Completing the square for a sextic potential in three dimensions

(a) A particle in three dimensions has H = −∇² + V with V = 9r⁶ − 2r⁴ − 9r² (ħ²/2m = 1). E₀ is its lowest energy. Bound E₀ from below by factorizing H, and from above by a trial state.
(b) E₀ is its lowest energy with angular momentum ℓ = 1. The rest is as in (a).
(c) E₀ is its lowest energy with angular momentum ℓ = 3. The rest is as in (a).

Bounds are rounded outwards (lower ones down, upper ones up). Gaps, and the percentages by which bounds miss, come from the rounded numbers as printed.

(a) The ground state has no node, so work among radial states. Here ∇²ψ = ψ″ + 2ψ′/r, with weight r².

For real W(r), integrating ‖ψ′ + Wψ‖² by parts gives H = A†A + U, with A = d/dr + W and U = V + div W − W², where div W = W′ + 2W/r (it is enough to treat ψ that vanish near r = 0). As A†A ≥ 0, E₀ ≥ inf U, and a number lies under U if the difference can be written with no negative term.

With W = ar², U = 9r⁶ − (a² + 2)r⁴ − 9r² + 4ar, and inf U is largest near a = 3.38. For W = 3r²,
  div W = 12r and W² = 9r⁴
  U = 9r⁶ − 11r⁴ − 9r² + 12r
  U = r(r − 1)²(9r³ + 18r² + 15r + 12) + r⁴ ≥ 0
so E₀ ≥ 0.

Upper bound. The mean energy of any trial state is at least E₀. The state ψ = e^(−ar²/2) has ⟨rⁿ⁺²⟩/⟨rⁿ⟩ = (n + 3)/(2a), and kinetic energy 3a/2. So ⟨H⟩ = 3a/2 + 945/(8a³) − 15/(2a²) − 27/(2a), which has a minimum near a = 3.24, and a = 3 gives E₀ ≤ 9/2 + 35/8 − 5/6 − 9/2 = 85/24 < 3.55.

A more flexible state does better. Take ψ = (1 + 10r²/3)φ with φ = e^(−5r²/2), so that ψ′/φ = 5r/3 − 50r³/3. Averaging over the normalized φ², ⟨rⁿ⁺²⟩/⟨rⁿ⟩ = (n + 3)/10, so ⟨r²⟩ = 3/10, ⟨r⁴⟩ = 3/20, ⟨r⁶⟩ = 21/200, ⟨r⁸⟩ = 189/2000 and ⟨r¹⁰⟩ = 2079/20000. Then
  norm = ⟨100r⁴/9 + 20r²/3 + 1⟩ = 5/3 + 2 + 1 = 14/3
  kinetic = ⟨2500r⁶/9 − 500r⁴/9 + 25r²/9⟩ = 175/6 − 25/3 + 5/6 = 65/3
  potential = ⟨100r¹⁰ + 340r⁸/9 − 313r⁶/3 − 62r⁴ − 9r²⟩ = 2079/200 + 357/100 − 2191/200 − 93/10 − 27/10 = −899/100
and E₀ ≤ (65/3 − 899/100)/(14/3) = 3803/1400 < 2.72.

So 0.00 ≤ E₀ ≤ 2.72, a gap of 40% of the zero-point energy (6.76). Numerically (uncertified) E₀ ≈ 2.539. On the same scale the lower bound misses it by 38%, and the upper bounds 3.55 and 2.72 by 15% and 2.7%. In the numerical state, ⟨A†A⟩ makes up 3% of E₀ and ⟨U⟩ the other 97%.

(b) Writing ψ = rYf(r), with Y a spherical harmonic, makes f a radial function in 5 dimensions, with ∇²f = f″ + 4f′/r and weight r⁴.

For real W(r), integrating ‖f′ + Wf‖² by parts gives H = A†A + U, with A = d/dr + W and U = V + div W − W², where div W = W′ + 4W/r (it is enough to treat f that vanish near r = 0).

With W = ar, U = 9r⁶ − 2r⁴ − (a² + 9)r² + 5a, and inf U is largest near a = 2.86. For W = 3r,
  div W = 15 and W² = 9r²
  U = 9r⁶ − 2r⁴ − 18r² + 15
  U − 18/5 = 9r⁶ − 2r⁴ − 18r² + 57/5 = 9r²(r² − 1)² + 16(r² − 27/32)² + 3/320 ≥ 0
so E₀ ≥ 18/5 = 3.6.

With W = br³ + a, U = (9 − b²)r⁶ − 2r⁴ − 2abr³ + (7b − 9)r² − a² + 4a/r, and inf U is largest near a = 0.857 and b = 2.88. For W = 72r³/25 + 17/20,
  div W = 504r²/25 + 17/(5r) and W² = 5184r⁶/625 + 612r³/125 + 289/400
  U = 441r⁶/625 − 2r⁴ − 612r³/125 + 279r²/25 − 289/400 + 17/(5r)
  r(U − 187/25) = 441r⁷/625 − 2r⁵ − 612r⁴/125 + 279r³/25 − 3281r/400 + 17/5 = (r − 3/4)²[(r − 4/3)²(441r³/625 + 147r²/50 + 57763r/10000 + 17/5) + 143r²/2000 + 5636r/16875] + 18131r³/864000 + 5077r²/160000 ≥ 0
so E₀ ≥ 187/25 = 7.48.

Upper bound. The state f = e^(−ar²/2) has ⟨rⁿ⁺²⟩/⟨rⁿ⟩ = (n + 5)/(2a), and kinetic energy 5a/2. So ⟨H⟩ = 5a/2 + 2835/(8a³) − 35/(2a²) − 45/(2a), which has a minimum near a = 3.91, and a = 4 gives E₀ ≤ 10 + 2835/512 − 35/32 − 45/8 = 4515/512 < 8.82.

A more flexible state does better. Take f = (1 + 6r²)φ with φ = e^(−3r²), so that f′/φ = 6r − 36r³. Averaging over the normalized φ², ⟨rⁿ⁺²⟩/⟨rⁿ⟩ = (n + 5)/12, so ⟨r²⟩ = 5/12, ⟨r⁴⟩ = 35/144, ⟨r⁶⟩ = 35/192, ⟨r⁸⟩ = 385/2304 and ⟨r¹⁰⟩ = 5005/27648. Then
  norm = ⟨36r⁴ + 12r² + 1⟩ = 35/4 + 5 + 1 = 59/4
  kinetic = ⟨1296r⁶ − 432r⁴ + 36r²⟩ = 945/4 − 105 + 15 = 585/4
  potential = ⟨324r¹⁰ + 36r⁸ − 339r⁶ − 110r⁴ − 9r²⟩ = 15015/256 + 385/64 − 3955/64 − 1925/72 − 15/4 = −63625/2304
and E₀ ≤ (585/4 − 63625/2304)/(59/4) < 8.05.

So 7.48 ≤ E₀ ≤ 8.05, a gap of 4.8% of the height above the bottom of the well (12.0). Numerically (uncertified) E₀ ≈ 7.778. On the same scale the lower bounds 3.60 and 7.48 miss it by 35% and 2.5%, and the upper bounds 8.82 and 8.05 by 8.7% and 2.3%. In the numerical state, and for the last W, ⟨A†A⟩ makes up 4% of E₀ − 187/25 and ⟨U − 187/25⟩ the other 96%.

(c) Writing ψ = r³Yf(r), with Y a spherical harmonic, makes f a radial function in 9 dimensions, with ∇²f = f″ + 8f′/r and weight r⁸.

For real W(r), integrating ‖f′ + Wf‖² by parts gives H = A†A + U, with A = d/dr + W and U = V + div W − W², where div W = W′ + 8W/r (it is enough to treat f that vanish near r = 0).

With W = ar, U = 9r⁶ − 2r⁴ − (a² + 9)r² + 9a, and inf U is largest near a = 4.21. For W = 4r,
  div W = 36 and W² = 16r²
  U = 9r⁶ − 2r⁴ − 25r² + 36
  U − 143/8 = 9r⁶ − 2r⁴ − 25r² + 145/8 = (r² − 1)²(9r² + 8) + 8(r² − 9/8)² ≥ 0
so E₀ ≥ 143/8 > 17.87.

With W = sr³ + kr² + br + a, U = (9 − s²)r⁶ − 2ksr⁵ − (2bs + k² + 2)r⁴ − (2as + 2bk)r³ + (−2ak − b² + 11s − 9)r² + (10k − 2ab)r + 9b − a² + 8a/r, and inf U is largest near a = 0.249, b = 2.41, k = −1.21 and s = 3.00. For W = 3r³ − 6r²/5 + 12r/5 + 1/4,
  div W = 33r² − 12r + 108/5 + 2/r and W² = 9r⁶ − 36r⁵/5 + 396r⁴/25 − 213r³/50 + 129r²/25 + 6r/5 + 1/16
  U = 36r⁵/5 − 446r⁴/25 + 213r³/50 + 471r²/25 − 66r/5 + 1723/80 + 2/r
  r(U − 569/25) = 36r⁶/5 − 446r⁵/25 + 213r⁴/50 + 471r³/25 − 66r²/5 − 489r/400 + 2 = (r − 3/4)²[(r − 7/6)²(36r²/5 + 66933r/6860 + 10089/3920) + 103r³/34300 + 167r²/3920] + (1/32)(r − 24/25)² + 443/640000 ≥ 0
so E₀ ≥ 569/25 = 22.76.

Upper bound. Take f = φ = r^(5/2) e^(−15r²/4), so that f′/φ = 5/(2r) − 15r/2. Averaging over the normalized φ², ⟨rⁿ⁺²⟩/⟨rⁿ⟩ = (n + 14)/15, so ⟨1/r²⟩ = 5/4, ⟨r²⟩ = 14/15, ⟨r⁴⟩ = 224/225 and ⟨r⁶⟩ = 448/375. Then
  kinetic = ⟨225r²/4 − 75/2 + 25/(4r²)⟩ = 105/2 − 75/2 + 125/16 = 365/16
  potential = ⟨9r⁶ − 2r⁴ − 9r²⟩ = 1344/125 − 448/225 − 42/5 = 406/1125
and E₀ ≤ 365/16 + 406/1125 < 23.18.

So 22.76 ≤ E₀ ≤ 23.18, a gap of 1.6% of the height above the bottom of the well (27.0). Numerically (uncertified) E₀ ≈ 22.817. On the same scale the lower bounds 17.87 and 22.76 miss it by 18% and 0.21%, and the upper by 1.3%. In the numerical state, and for the last W, ⟨A†A⟩ makes up 1% of E₀ − 569/25 and ⟨U − 569/25⟩ the other 99%.